# Onsager's bound, improved by the squares of the random-phase approximation: one S–H σ bond and four lone pairs of [CH₃O···H···SH]⁻ with H1 1.01 Å from O and 2.03 Å from S

The reacting complex [CH₃O···H···SH]⁻, with H1 1.01 Å from O and 2.03 Å from S, in a straight line. Its heavy atoms lie in the xy plane. Bond lengths in Å: S–H8 1.33. We keep 10 electrons in 6 localized RHF/cc-pVDZ orbitals, and freeze the other 26. Filled in the mean field: 1 = σ(S–H8), 2 = s(S), 3 = p(S), 4 = pz(O), 5 = pz(S). Empty: 6 = σ*(S–H8). The exchange integrals (pq|pq) listed below are rounded up, to keep the repulsion positive.

H = Σ h_pq E_pq + ½ Σ (pq|rs) (E_pq E_rs − δ_qr E_ps), where E_pq = a†_p↑ a_q↑ + a†_p↓ a_q↓. It is defined by these rounded integrals, in units of 10 millihartree, with h_pq = h_qp and (pq|rs) = (qp|rs) = (rs|pq). Any others are zero.
h11 = −353, h22 = −365, h33 = −322, h44 = −243, h55 = −318, h66 = −281, h12 = −27, h13 = −2, h16 = −33, h23 = −6, h26 = −11, h36 = −1
(11|11) = 62, (11|22) = 35, (11|33) = 38, (11|44) = 16, (11|55) = 38, (11|66) = 54, (22|22) = 54, (22|33) = 44, (22|44) = 18, (22|55) = 44, (22|66) = 39, (33|33) = 44, (33|44) = 19, (33|55) = 39, (33|66) = 37, (44|44) = 75, (44|55) = 17, (44|66) = 16, (55|55) = 45, (55|66) = 38, (66|66) = 52
(12|12) = 2, (13|13) = 3, (15|15) = 3, (16|16) = 13, (23|23) = 9, (25|25) = 9, (26|26) = 5, (35|35) = 3, (36|36) = 2, (56|56) = 2
(11|12) = 4, (11|16) = −5, (11|26) = 7, (22|16) = 8, (22|26) = −3, (33|12) = 2, (33|16) = 6, (33|26) = 1, (44|13) = 1, (44|16) = 1, (44|23) = 3, (55|12) = 2, (55|16) = 6, (55|26) = 1, (66|12) = 2, (66|16) = −4, (66|26) = 4
(12|16) = 2, (12|26) = 2, (13|23) = 2, (13|36) = 2, (15|25) = 2, (15|56) = 2, (16|26) = −1, (23|36) = 2, (25|56) = 2

Proved bounds are rounded outwards, the gaps between them come from the printed numbers, and a number after “at most” is rounded up. Means, estimates and other approximate numbers below are rounded one at a time, so a list of them can miss its exact total in the last digit, and one that shows as zero may just be small. The bounds and gains that are used to compare choices come from unrounded coefficients, so a proof with rounded ones can differ from them. Choices that are combined are tuned again together, so their gains do not simply add.

The aim is to bound the lowest energy E of 10 electrons from below, by writing H as nonnegative operators plus a one-electron operator. Write E12 for E_pq with p = 1 and q = 2, n1 = E11, T12 = E12 + E21 and |A|² = A†A.

## The repulsion as a sum of squares

Measure the densities from their mean-field values: δn1 = n1 − 2, δn2 = n2 − 2, δn3 = n3 − 2, δn4 = n4 − 2, δn5 = n5 − 2 and δn6 = n6. Let X_pq be δn_p for p = q and T_pq for p < q, and W = ½ Σ (pq|rs) X_pq X_rs, summed over p ≤ q and r ≤ s. Then H − W = Σ h_pq E_pq + J − S. Here J is the mean field's Hartree potential less its Hartree energy, and S = ½ Σ (pr|rq) E_pq is the self-interaction:
J = −1792 + 378 n1 + 390 n2 + 368 n3 + 290 n4 + 366 n5 + 368 n6 + 16 T12 + 2 T13 + 32 T16 + 6 T23 + 12 T26
S = 41.5 n1 + 39.5 n2 + 30.5 n3 + 37.5 n4 + 31 n5 + 37 n6 + 3.5 T12 − 1.5 T16 + 3.5 T26

Completing the square in each X in turn (a Cholesky factorization) writes W as a sum of squares of Hermitian operators, whose weights are all positive: δn1 31, δn2 17, δn3 2.9, δn4 33, δn5 3.4, δn6 1.2, T12 0.57, T13 1.5, T15 1.5, T16 1.6, T23 3.8, T25 3.8, T26 0.93, T35 1.5, T36 0.30, T56 0.30. Dropping W, as Onsager did, leaves
H ≥ −1792 − 16.5 n1 − 14.5 n2 + 15.5 n3 + 9.5 n4 + 17 n5 + 50 n6 − 14.5 T12 + 0.5 T16 − 2.5 T26 − T36
A one-electron operator is least when the lowest eigenvectors of its matrix are filled with two electrons each. Its eigenvalues, rounded down, are −30.06, −1.06, 9.5, 15.47, 17 and 50.14, so E ≥ −1792 − 2·30.06 − 2·1.06 + 2·9.5 + 2·15.47 + 2·17 = −1770.3. Here and below, weights and slacks are shown rounded, but the weights' signs and the bounds on the eigenvalues were checked in exact arithmetic.

## A trial state

H is small enough to diagonalize numerically, so we use the ground state and its energy to choose a short trial state, allowing up to seven configurations and 26 determinants in all. For an upper bound, mix these configurations, where |↑↓2222⟩ means a†_1↑ a†_2↓ a†_3↑ a†_3↓ a†_4↑ a†_4↓ a†_5↑ a†_5↓ a†_6↑ a†_6↓ acting on the vacuum, and so on:
φ1 = |222220⟩
φ2 = |022222⟩
φ3 = |202222⟩
φ4 = |↑↓2222⟩ − |↓↑2222⟩
φ5 = |2↑222↓⟩ − |2↓222↑⟩
φ6 = |↑2222↓⟩ − |↓2222↑⟩
φ7 = |22↑22↓⟩ − |22↓22↑⟩
The determinant |222220⟩ has the energy −2·353 − 2·365 − 2·322 − 2·243 − 2·318 + 62 + 54 + 44 + 75 + 45 + 4·35 + 4·38 + 4·16 + 4·38 + 4·44 + 4·18 + 4·44 + 4·19 + 4·39 + 4·17 − 2·2 − 2·3 − 2·3 − 2·9 − 2·9 − 2·3 = −1748. By the Slater–Condon rules, the lower triangle of ⟨φi|H + 1748|φj⟩ is
φ1: 0
φ2: 13, 144
φ3: 5, 2, 188
φ4: 2, −36, −28, 290
φ5: −4, −4, 10, 32, 170
φ6: −4, −2, −4, 14, 30, 164
φ7: −2, 0, 0, 0, 0, 0, 90
Take ψ = 100 φ1 − 9 φ2 − 3 φ3 − 2 φ4 + 2 φ5 + 2 φ6 + 2 φ7. Then ⟨ψ|H + 1748|ψ⟩ = −16496 and ⟨ψ|ψ⟩ = 10122, so E ≤ −1748 − 16496/10122 ≤ −1749.62.

## Where the slack is

Dropping W treats every X as if it could stay at zero. But in |222220⟩ a transition density T_ia, from an orbital i to an emptier orbital a, has ⟨T_ia²⟩ = n_i − n_a, so the loss should be near ½ Σ (n_i − n_a)(ia|ia) = 13 + 5 + 2 + 2 = 22. The bounds are in fact about 20.68 apart, of which ⟨W⟩ in ψ is 19.31, and 1.36 is the one-electron operator's mean in ψ above its minimum. Rounding accounts for the remaining 0.01.

## Squares that nearly vanish on the ground state

The de-excitation E_ia gives zero on the mean-field state, so a square built around it wastes little. With a little T_ia added, w E_ia + c T_ia = (w + c) E_ia + c E_ai has the form of an annihilation operator of the random-phase approximation. For any C = Σ c_pq X_pq and w > 0,
|w E_ia + C|²/w = w E_ai E_ia + ½ (T_ia C + C T_ia) + C²/w + ½ [E_ai − E_ia, C].
The two middle terms come out of W. The commutator is a one-electron operator, by [E_pq, E_rs] = δ_qr E_ps − δ_ps E_rq. The first term has to be paid for by the gap between the two orbitals' levels, which are the coefficients of n_i and n_a in the bound on H above. The operator E_ai E_ia is at most 2, and vanishes if a is empty or i is full, so for any split w = u + v with u, v ≥ 0,
2u (2 − n_i) + 2v n_a − w E_ai E_ia ≥ 0.
Subtracting this from H raises level i by 2u and lowers level a by 2v. For an estimate take C = c T_ia alone. It uses up the term ½ K T_ia² of W, where K = (ia|ia), when c + c²/w = K/2, and its commutator c (n_a − n_i) then gains c for each electron that i has more than a. The levels meet when 2w + 2c reaches their gap Δ, which gives c = KΔ/(2K + 2Δ).

| excitation i → a | K | Δ | c | w | estimated gain |
| --- | --- | --- | --- | --- | --- |
| 1 → 6 | 13 | 66.5 | 5.44 | 27.8 | 10.9 |
| 2 → 6 | 5 | 64.5 | 2.32 | 29.9 | 4.6 |
| 3 → 6 | 2 | 34.5 | 0.95 | 16.3 | 1.9 |
| 5 → 6 | 2 | 33 | 0.94 | 15.6 | 1.9 |

Excitations that share an orbital have to share its distance from the Fermi level, so begin with the best set that share none, leaving out any that gains under a tenth as much as the largest. That is 1 → 6 alone, for an estimated gain of 10.9. Once T_ia² is used up, W can stay positive only if its other terms with T_ia go too. So each further X_pq enters C with about (ia|pq)/(1 + 2c/w), less whatever any other squares already take of that coupling. Since all the levels have to fit around one Fermi level, we take w and its split into u and v from a numerical optimization of every coefficient, and then tune them to suit this rule for C.

For 1 → 6 take u = 21 and v = 0:
84 − 42 n1 − 21 E61E16 ≥ 0
|21 E16 + C16|²/21 ≥ 0, with C16 = 5.2 T16 − 3.3 δn1 + 5.3 δn2 + 4 δn3 + 0.7 δn4 + 4 δn5 − 2.7 δn6 + 1.3 T12 − 0.7 T26
½ [E61 − E16, C16] = −5.2 n1 + 5.2 n6 + 0.35 T12 − 0.3 T16 + 0.65 T26

Subtract all these nonnegative operators from H. An exact Cholesky factorization confirms that what remains of W is still a sum of squares. Its terms in the T_ia² are roughly
0.012 T16² + 2.5 T26² + 1.0 T36² + 1.0 T56²
Dropping it leaves
H ≥ −1876 + 30.7 n1 − 14.5 n2 + 15.5 n3 + 9.5 n4 + 17 n5 + 44.8 n6 − 14.85 T12 + 0.8 T16 − 3.15 T26 − T36
Its eigenvalues, rounded down, are −19.07, 9.5, 15.46, 17, 34.86 and 45.23, so E ≥ −1876 − 2·19.07 + 2·9.5 + 2·15.46 + 2·17 + 2·34.86 = −1760.5.

The lower bound is at most 10.88 below the upper bound. Evaluating each nonnegative part in ψ shows where that slack lies.

| part | slack |
| --- | --- |
| the bound on E61E16 | 0.35 |
| the square for 1 → 6 | 0.82 |
| what remains of W | 8.72 |
| the one-electron part | 0.99 |

## What to add next

- A square for another excitation takes its exchange integral out of W, but competes for the same gaps.
- The bound on E_ai E_ia is loose when both electrons have moved from i to a. Squares of pair operators can put that slack to use. A plain square leaves a loss of K − 2c = K²/(K + Δ), which is roughly twice the pair's true correlation energy, so they should win back about half of that.
- Any sum q of the δn is an integer, so q(q + 1) ≥ 0 and q(q − 1) ≥ 0. Subtracting a multiple of the first spends some of W to lower those orbitals' levels, and of the second to raise them, which can leave more room for u and v.
- A leftover term in T_ia lets the one-electron part mix i and a without paying any repulsion. Centring the squares on another density adds that density's potential, which can cancel the term.

With every coefficient optimized numerically, the inequalities used so far would give about −1760.41. The table has a selection of candidates. The last column is how much each candidate would add to that, optimized in the same way (computed, not proved).

| candidate | evidence | gain |
| --- | --- | --- |
| a square for 2 → 6 | what remains of W's T26² term is 4.6 in ψ, and level 6 is now 59.3 above level 2 | 5.18 |
| a square for 3 → 6 | what remains of W's T36² term is 2.0 in ψ, and level 6 is now 29.3 above level 3 | 1.92 |
| a square for 5 → 6 | what remains of W's T56² term is 2.0 in ψ, and level 6 is now 27.8 above level 5 | 2.02 |
| pair squares for 1 → 6 | ½ K²/(K + Δ) ≈ 1.06 | 0.93 |
| a downward shift of levels 1 and 6 | now at 30.7 and 44.8 | 0.00 |
| an upward shift of levels 1 and 6 | now at 30.7 and 44.8 | 0.09 |
| new centres | T26 has the coefficient −3.2, and level 6 is now 59.3 above level 2 | 0.84 |

Go through the best candidates in order of gain, keeping each that still adds enough to those already kept, up to three now and two more in a second and last round. What counts as enough is set afresh in each round, from its best gain and the distance to the upper bound. Take a square for 2 → 6, a square for 5 → 6 and a square for 3 → 6, for a bound of about −1752.04.

After that the others would add: pair squares for 1 → 6, 0.98; a downward shift of levels 1 and 6, 0.00; an upward shift of levels 1 and 6, 0.10; new centres, 0.34.

Take pair squares for 1 → 6 and new centres as well, for a bound of about −1750.74.

## The improved proof

Start again from Onsager's form of H, with new weights and with operators D in place of the C. The weights are found as before, and the D follow the same rule as the C. With that rule and the rounding, the proof can fall short of the optimized bound.

With the pair operator P_p = a_p↓ a_p↑, the bound on E_ai E_ia still holds after subtracting 2u |P_i†|² + 2v |P_a|². Put in their place 2u |P_i† + t P_a†|² + 2v |P_a + t P_i|², which nearly vanish if −t is near the amplitude for moving the pair from i to a. Since 2 (P_a†P_i + P_i†P_a) = T_ia² − 2 E_ai E_ia + n_a − n_i, 2|P_i|² ≤ n_i and 2|P_a†|² ≤ 2 − n_a, that gives
2u (2 − n_i) + 2v n_a + ½ s (T_ia² + n_a − n_i) + u t² (2 − n_a) + v t² n_i − w E_ai E_ia ≥ 0,
where s = 2 (u + v) t and w = u + v + s. We round u t² and v t² up.

For 1 → 6 take u = 20.1, v = 0 and s = 4.9, so that t ≈ 0.12:
81 − 42.65 n1 + 2.15 n6 + 2.45 T16² − 25 E61E16 ≥ 0
|25 E16 + D16|²/25 ≥ 0, with D16 = 3.54 T16 − 3.7 δn1 + 6.2 δn2 + 4.7 δn3 + 0.8 δn4 + 4.7 δn5 − 3 δn6 + 1.6 T12 − 0.47 T26
½ [E61 − E16, D16] = −3.54 n1 + 3.54 n6 + 0.235 T12 − 0.35 T16 + 0.8 T26

For 2 → 6 take u = 16.4 and v = 0:
65.6 − 32.8 n2 − 16.4 E62E26 ≥ 0
|16.4 E26 + D26|²/16.4 ≥ 0, with D26 = 2.19 T26 + 5.4 δn1 − 2.2 δn2 + 0.9 δn3 + 0.9 δn5 + 3.1 δn6 + 1.6 T12 − 0.31 T16
½ [E62 − E26, D26] = −2.19 n2 + 2.19 n6 + 0.155 T12 + 0.8 T16 − 2.65 T26

For 5 → 6 take u = 11.2 and v = 0:
44.8 − 22.4 n5 − 11.2 E65E56 ≥ 0
|11.2 E56 + D56|²/11.2 ≥ 0, with D56 = 0.92 T56 + 1.7 T15 + 1.7 T25
½ [E65 − E56, D56] = −0.92 n5 + 0.92 n6 + 0.85 T16 + 0.85 T26

For 3 → 6 take u = 12 and v = 0:
48 − 24 n3 − 12 E63E36 ≥ 0
|12 E36 + D36|²/12 ≥ 0, with D36 = 0.92 T36 + 1.7 T13 + 1.7 T23
½ [E63 − E36, D36] = −0.92 n3 + 0.92 n6 + 0.85 T16 + 0.85 T26

To recentre, replace each X by X − x in the D and in what remains of W, and each E_ia in its square by E_ia − x_ia/2. These squares stay nonnegative, and the commutators don't change. The x are tuned numerically along with the weights, and x_ia tends to have the opposite sign to the leftover coefficient of T_ia:
−0.04 for δn1, −0.02 for δn2, 0.08 for δn6, 0.1 for T12, −0.06 for T13, 0.06 for T16, 0.1 for T26, 0.14 for T36
The old squares minus the new ones is linear in the X, and joins the one-electron part. It is Σ (pq|rs) x_pq (X_rs − ½ x_rs) + ½ Σ (w − 2s) x_ia (T_ia − ½ x_ia). That comes to
−11.33888 + 1.94 n1 + 0.82 n2 + 1.22 n3 + 0.28 n4 + 1.3 n5 + 1.58 n6 + 0.52 T12 + 0.1 T13 + 1.056 T16 + 0.16 T23 + 1.56 T26 + T36

Subtract all these nonnegative operators from H. An exact Cholesky factorization confirms that what remains of W is still a sum of squares. Its terms in the T_ia² are roughly
0.0029 T16² + 0.0087 T26² + 0.0095 T36² + 0.0044 T56²
Dropping it leaves
H ≥ −2042.73888 + 31.63 n1 + 21.31 n2 + 41.64 n3 + 9.78 n4 + 41.62 n5 + 41.86 n6 − 14.37 T12 + 0.1 T13 − 0.594 T16 + 0.16 T23 − 0.79 T26
Its eigenvalues, rounded down, are 9.78, 11.16, 41.62, 41.63, 41.73 and 41.89, so E ≥ −2042.73888 + 2·9.78 + 2·11.16 + 2·41.62 + 2·41.63 + 2·41.73 = −1750.89888.

The lower bound is at most 1.28 below the upper bound. Evaluating each nonnegative part in ψ shows where that slack lies.

| part | slack |
| --- | --- |
| the bound on E61E16 | 0.06 |
| the square for 1 → 6 | 0.08 |
| the bound on E62E26 | 0.04 |
| the square for 2 → 6 | 0.38 |
| the bound on E65E56 | 0.00 |
| the square for 5 → 6 | 0.13 |
| the bound on E63E36 | 0.00 |
| the square for 3 → 6 | 0.13 |
| what remains of W | 0.29 |
| the one-electron part | 0.15 |
| rounding of the total and of the rows above | 0.02 |

## Result

So, rounding outwards, −1750.90 ≤ E ≤ −1749.62 is proved for this Hamiltonian. The window is 1.28 wide (about 13 millihartree), against the 1.62 by which the upper bound lies below the mean-field determinant. Diagonalizing in floating point gives E ≈ −1749.67, which isn't part of the proof.

# The same method for 10 electrons in 6 orbitals of [CH₃O···H···SH]⁻ with H1 1.19 Å from O and 1.56 Å from S

The reacting complex [CH₃O···H···SH]⁻, with H1 1.19 Å from O and 1.56 Å from S, in a straight line. Bond lengths in Å: S–H8 1.33. We keep 10 electrons in 6 localized RHF/cc-pVDZ orbitals, and freeze the other 26. Filled in the mean field: 1 = σ(S–H8), 2 = sp(S), 3 = σ(H1–S), 4 = p(O), 5 = p(S). Empty: 6 = σ*(S–H8). The exchange integrals (pq|pq) listed below are rounded up, to keep the repulsion positive.

H = Σ h_pq E_pq + ½ Σ (pq|rs) (E_pq E_rs − δ_qr E_ps), where E_pq = a†_p↑ a_q↑ + a†_p↓ a_q↓. It is defined by these rounded integrals, in units of 10 millihartree, with h_pq = h_qp and (pq|rs) = (qp|rs) = (rs|pq). Any others are zero.
h11 = −360, h22 = −353, h33 = −363, h44 = −251, h55 = −326, h66 = −287, h12 = −20, h13 = −18, h16 = −34, h23 = −22, h26 = −8, h36 = −7, h45 = −1
(11|11) = 62, (11|22) = 36, (11|33) = 37, (11|44) = 17, (11|55) = 38, (11|66) = 54, (22|22) = 57, (22|33) = 38, (22|44) = 16, (22|55) = 43, (22|66) = 38, (33|33) = 56, (33|44) = 25, (33|55) = 41, (33|66) = 38, (44|44) = 74, (44|55) = 18, (44|66) = 17, (55|55) = 45, (55|66) = 38, (66|66) = 52
(12|12) = 2, (13|13) = 3, (15|15) = 3, (16|16) = 13, (23|23) = 3, (25|25) = 7, (26|26) = 5, (35|35) = 4, (36|36) = 3, (56|56) = 2
(11|12) = 3, (11|13) = 2, (11|16) = −5, (11|23) = −1, (11|26) = 6, (11|36) = 3, (22|12) = 1, (22|13) = −1, (22|16) = 8, (22|26) = −1, (22|36) = −2, (33|13) = 2, (33|16) = 7, (33|23) = 4, (33|26) = −1, (33|36) = 2, (44|13) = 1, (44|16) = 1, (44|23) = 1, (55|12) = 2, (55|13) = 1, (55|16) = 6, (55|23) = 2, (55|26) = 1, (55|36) = 1, (66|12) = 1, (66|13) = 1, (66|16) = −5, (66|26) = 4, (66|36) = 2
(12|16) = 2, (12|23) = −1, (12|26) = 2, (13|36) = 2, (15|25) = 2, (15|35) = 1, (15|56) = 2, (16|23) = 1, (16|26) = −1, (16|36) = −1, (23|26) = −2, (23|36) = −1, (25|35) = 3, (25|56) = 1, (26|36) = 1, (35|56) = 1

The aim is to bound the lowest energy E of 10 electrons from below, by writing H as nonnegative operators plus a one-electron operator.

## The repulsion as a sum of squares

Measure the densities from their mean-field values: δn1 = n1 − 2, δn2 = n2 − 2, δn3 = n3 − 2, δn4 = n4 − 2, δn5 = n5 − 2 and δn6 = n6. Then H − W = Σ h_pq E_pq + J − S.
J = −1824 + 380 n1 + 380 n2 + 394 n3 + 300 n4 + 370 n5 + 370 n6 + 12 T12 + 10 T13 + 34 T16 + 12 T23 + 10 T26 + 8 T36
S = 41.5 n1 + 37 n2 + 34.5 n3 + 37 n4 + 30.5 n5 + 37.5 n6 + 2.5 T12 + 1.5 T13 − 2 T16 + 4 T23 + 2.5 T26 + 1.5 T36

Completing the square in each X in turn (a Cholesky factorization) writes W as a sum of squares of Hermitian operators, whose weights are all positive: δn1 31, δn2 18, δn3 13, δn4 31, δn5 3.3, δn6 1.7, T12 0.53, T13 1.2, T15 1.5, T16 1.7, T23 0.63, T25 2.8, T26 0.85, T35 1.4, T36 0.090, T56 0.28. Dropping W, as Onsager did, leaves
H ≥ −1824 − 21.5 n1 − 10 n2 − 3.5 n3 + 12 n4 + 13.5 n5 + 45.5 n6 − 10.5 T12 − 9.5 T13 + 2 T16 − 14 T23 − 0.5 T26 − 0.5 T36 − T45
Its eigenvalues, rounded down, are −35.47, −7.28, 7.65, 11.5, 14 and 45.57, so E ≥ −1824 − 2·35.47 − 2·7.28 + 2·7.65 + 2·11.5 + 2·14 = −1843.2.

## A trial state

H is small enough to diagonalize numerically, so we use the ground state and its energy to choose a short trial state, allowing up to seven configurations and 26 determinants in all. For an upper bound, mix these configurations, where |↑↓2222⟩ means a†_1↑ a†_2↓ a†_3↑ a†_3↓ a†_4↑ a†_4↓ a†_5↑ a†_5↓ a†_6↑ a†_6↓ acting on the vacuum, and so on:
φ1 = |222220⟩
φ2 = |022222⟩
φ3 = |202222⟩
φ4 = |↑↓2222⟩ − |↓↑2222⟩
φ5 = |220222⟩
φ6 = |↑2↓222⟩ − |↓2↑222⟩
The determinant |222220⟩ has the energy −2·360 − 2·353 − 2·363 − 2·251 − 2·326 + 62 + 57 + 56 + 74 + 45 + 4·36 + 4·37 + 4·17 + 4·38 + 4·38 + 4·16 + 4·43 + 4·25 + 4·41 + 4·18 − 2·2 − 2·3 − 2·3 − 2·3 − 2·7 − 2·4 = −1820. By the Slater–Condon rules, the lower triangle of ⟨φi|H + 1820|φj⟩ is
φ1: 0
φ2: 13, 144
φ3: 5, 2, 171
φ4: 2, −28, −24, 272
φ5: 3, 3, 3, 0, 152
φ6: 2, −22, 2, 34, −22, 258
Take ψ = 100 φ1 − 9 φ2 − 3 φ3 − 2 φ4 − 2 φ5 − φ6. Then ⟨ψ|H + 1820|ψ⟩ = −15023 and ⟨ψ|ψ⟩ = 10104, so E ≤ −1820 − 15023/10104 ≤ −1821.48.

## Where the slack is

Dropping W treats every X as if it could stay at zero. But in |222220⟩ a transition density T_ia, from an orbital i to an emptier orbital a, has ⟨T_ia²⟩ = n_i − n_a, so the loss should be near ½ Σ (n_i − n_a)(ia|ia) = 13 + 5 + 3 + 2 = 23. The bounds are in fact about 21.72 apart, of which ⟨W⟩ in ψ is 20.31, and 1.40 is the one-electron operator's mean in ψ above its minimum. Rounding accounts for the remaining 0.01.

## Squares that nearly vanish on the ground state

| excitation i → a | K | Δ | c | w | estimated gain |
| --- | --- | --- | --- | --- | --- |
| 1 → 6 | 13 | 67 | 5.44 | 28.1 | 10.9 |
| 2 → 6 | 5 | 55.5 | 2.3 | 25.5 | 4.6 |
| 3 → 6 | 3 | 49 | 1.4 | 23.1 | 2.8 |
| 5 → 6 | 2 | 32 | 0.94 | 15.1 | 1.9 |

Excitations that share an orbital have to share its distance from the Fermi level, so begin with the best set that share none, leaving out any that gains under a tenth as much as the largest. That is 1 → 6 alone, for an estimated gain of 10.9. Once T_ia² is used up, W can stay positive only if its other terms with T_ia go too. So each further X_pq enters C with about (ia|pq)/(1 + 2c/w), less whatever any other squares already take of that coupling.

For 1 → 6 take u = 19 and v = 0:
76 − 38 n1 − 19 E61E16 ≥ 0
|19 E16 + C16|²/19 ≥ 0, with C16 = 5.11 T16 − 3.2 δn1 + 5.2 δn2 + 4.5 δn3 + 0.6 δn4 + 3.9 δn5 − 3.2 δn6 + 1.3 T12 + 0.6 T23 − 0.6 T26 − 0.6 T36
½ [E61 − E16, C16] = −5.11 n1 + 5.11 n6 + 0.3 T12 + 0.3 T13 + 0.65 T26

Subtract all these nonnegative operators from H. An exact Cholesky factorization confirms that what remains of W is still a sum of squares. Its terms in the T_ia² are roughly
0.016 T16² + 2.5 T26² + 1.5 T36² + 1.0 T56²
Dropping it leaves
H ≥ −1900 + 21.61 n1 − 10 n2 − 3.5 n3 + 12 n4 + 13.5 n5 + 40.39 n6 − 10.8 T12 − 9.8 T13 + 2 T16 − 14 T23 − 1.15 T26 − 0.5 T36 − T45
Its eigenvalues, rounded down, are −25.62, 7.57, 11.5, 14, 25.79 and 40.74, so E ≥ −1900 − 2·25.62 + 2·7.57 + 2·11.5 + 2·14 + 2·25.79 = −1833.52.

The lower bound is at most 12.04 below the upper bound.

| part | slack |
| --- | --- |
| the bound on E61E16 | 0.32 |
| the square for 1 → 6 | 0.92 |
| what remains of W | 9.69 |
| the one-electron part | 1.10 |
| rounding of the total and of the rows above | 0.01 |

## What to add next

With every coefficient optimized numerically, the inequalities used so far would give about −1833.41. The table has a selection of candidates. The last column is how much each candidate would add to that, optimized in the same way (computed, not proved).

| candidate | evidence | gain |
| --- | --- | --- |
| a square for 2 → 6 | what remains of W's T26² term is 4.6 in ψ, and level 6 is now 50.4 above level 2 | 5.08 |
| a square for 3 → 6 | what remains of W's T36² term is 2.8 in ψ, and level 6 is now 43.9 above level 3 | 3.13 |
| a square for 5 → 6 | what remains of W's T56² term is 2.0 in ψ, and level 6 is now 26.9 above level 5 | 2.21 |
| pair squares for 1 → 6 | ½ K²/(K + Δ) ≈ 1.06 | 1.02 |
| a downward shift of levels 1 and 6 | now at 21.6 and 40.4 | 0.00 |
| an upward shift of levels 1 and 6 | now at 21.6 and 40.4 | 0.03 |
| new centres | T16 has the coefficient 2.0, and level 6 is now 18.8 above level 1 | 1.07 |

Take a square for 2 → 6, a square for 3 → 6 and a square for 5 → 6, for a bound of about −1823.82.

After that the others would add: pair squares for 1 → 6, 0.97; a downward shift of levels 1 and 6, 0.00; an upward shift of levels 1 and 6, 0.08; new centres, 0.12.

Take pair squares for 1 → 6 as well, for a bound of about −1822.85.

## The improved proof

Start again from Onsager's form of H, with new weights and with operators D in place of the C.

For 1 → 6 take u = 21, v = 0 and s = 5.1, so that t ≈ 0.12:
84.62 − 44.55 n1 + 2.24 n6 + 2.55 T16² − 26.1 E61E16 ≥ 0
|26.1 E16 + D16|²/26.1 ≥ 0, with D16 = 3.47 T16 − 3.7 δn1 + 6.3 δn2 + 5.6 δn3 + 0.8 δn4 + 4.8 δn5 − 3.8 δn6 + 1.6 T12 + 0.1 T13 + 0.7 T23 − 0.53 T26 − 0.54 T36
½ [E61 − E16, D16] = −3.47 n1 + 3.47 n6 + 0.265 T12 + 0.27 T13 + 0.05 T16 + 0.8 T26 + 0.05 T36

For 2 → 6 take u = 11 and v = 0:
44 − 22 n2 − 11 E62E26 ≥ 0
|11 E26 + D26|²/11 ≥ 0, with D26 = 2.07 T26 + 4.1 δn1 − 0.5 δn2 − 0.6 δn3 + 0.8 δn5 + 2.7 δn6 + 1.5 T12 − 0.1 T13 − 0.22 T16 − 1.4 T23 + 0.36 T36
½ [E62 − E26, D26] = −2.07 n2 + 2.07 n6 + 0.11 T12 + 0.75 T16 − 0.18 T23 − 1.6 T26 − 0.7 T36

For 3 → 6 take u = 12 and v = 0:
48 − 24 n3 − 12 E63E36 ≥ 0
|12 E36 + D36|²/12 ≥ 0, with D36 = 1.32 T36 + 2.1 δn1 − 1.4 δn2 + 1.9 δn3 + 0.9 δn5 + 1.4 δn6 + 1.6 T13 − 0.25 T16 − 0.7 T23 + 0.39 T26
½ [E63 − E36, D36] = −1.32 n3 + 1.32 n6 + 0.125 T13 + 0.8 T16 − 0.195 T23 − 0.35 T26 + 0.25 T36

For 5 → 6 take u = 10 and v = 0:
40 − 20 n5 − 10 E65E56 ≥ 0
|10 E56 + D56|²/10 ≥ 0, with D56 = 0.91 T56 + 1.7 T15 + 0.8 T25 + 0.8 T35
½ [E65 − E56, D56] = −0.91 n5 + 0.91 n6 + 0.85 T16 + 0.4 T26 + 0.4 T36

Subtract all these nonnegative operators from H. An exact Cholesky factorization confirms that what remains of W is still a sum of squares. Its terms in the T_ia² are roughly
0.0091 T16² + 0.017 T26² + 0.012 T36² + 0.0072 T56²
Dropping it leaves
H ≥ −2040.62 + 26.52 n1 + 14.07 n2 + 21.82 n3 + 12 n4 + 34.41 n5 + 35.49 n6 − 10.875 T12 − 9.895 T13 − 0.45 T16 − 13.625 T23 + 0.25 T26 − 0.5 T36 − T45
Its eigenvalues, rounded down, are −3.41, 11.95, 31.36, 34.33, 34.45 and 35.59, so E ≥ −2040.62 − 2·3.41 + 2·11.95 + 2·31.36 + 2·34.33 + 2·34.45 = −1823.26.

The lower bound is at most 1.78 below the upper bound.

| part | slack |
| --- | --- |
| the bound on E61E16 | 0.06 |
| the square for 1 → 6 | 0.07 |
| the bound on E62E26 | 0.03 |
| the square for 2 → 6 | 0.55 |
| the bound on E63E36 | 0.01 |
| the square for 3 → 6 | 0.22 |
| the bound on E65E56 | 0.00 |
| the square for 5 → 6 | 0.17 |
| what remains of W | 0.30 |
| the one-electron part | 0.37 |

## Result

So −1823.26 ≤ E ≤ −1821.48 is proved for this Hamiltonian. The window is 1.78 wide (about 18 millihartree), against the 1.48 by which the upper bound lies below the mean-field determinant. Diagonalizing in floating point gives E ≈ −1821.56, which isn't part of the proof.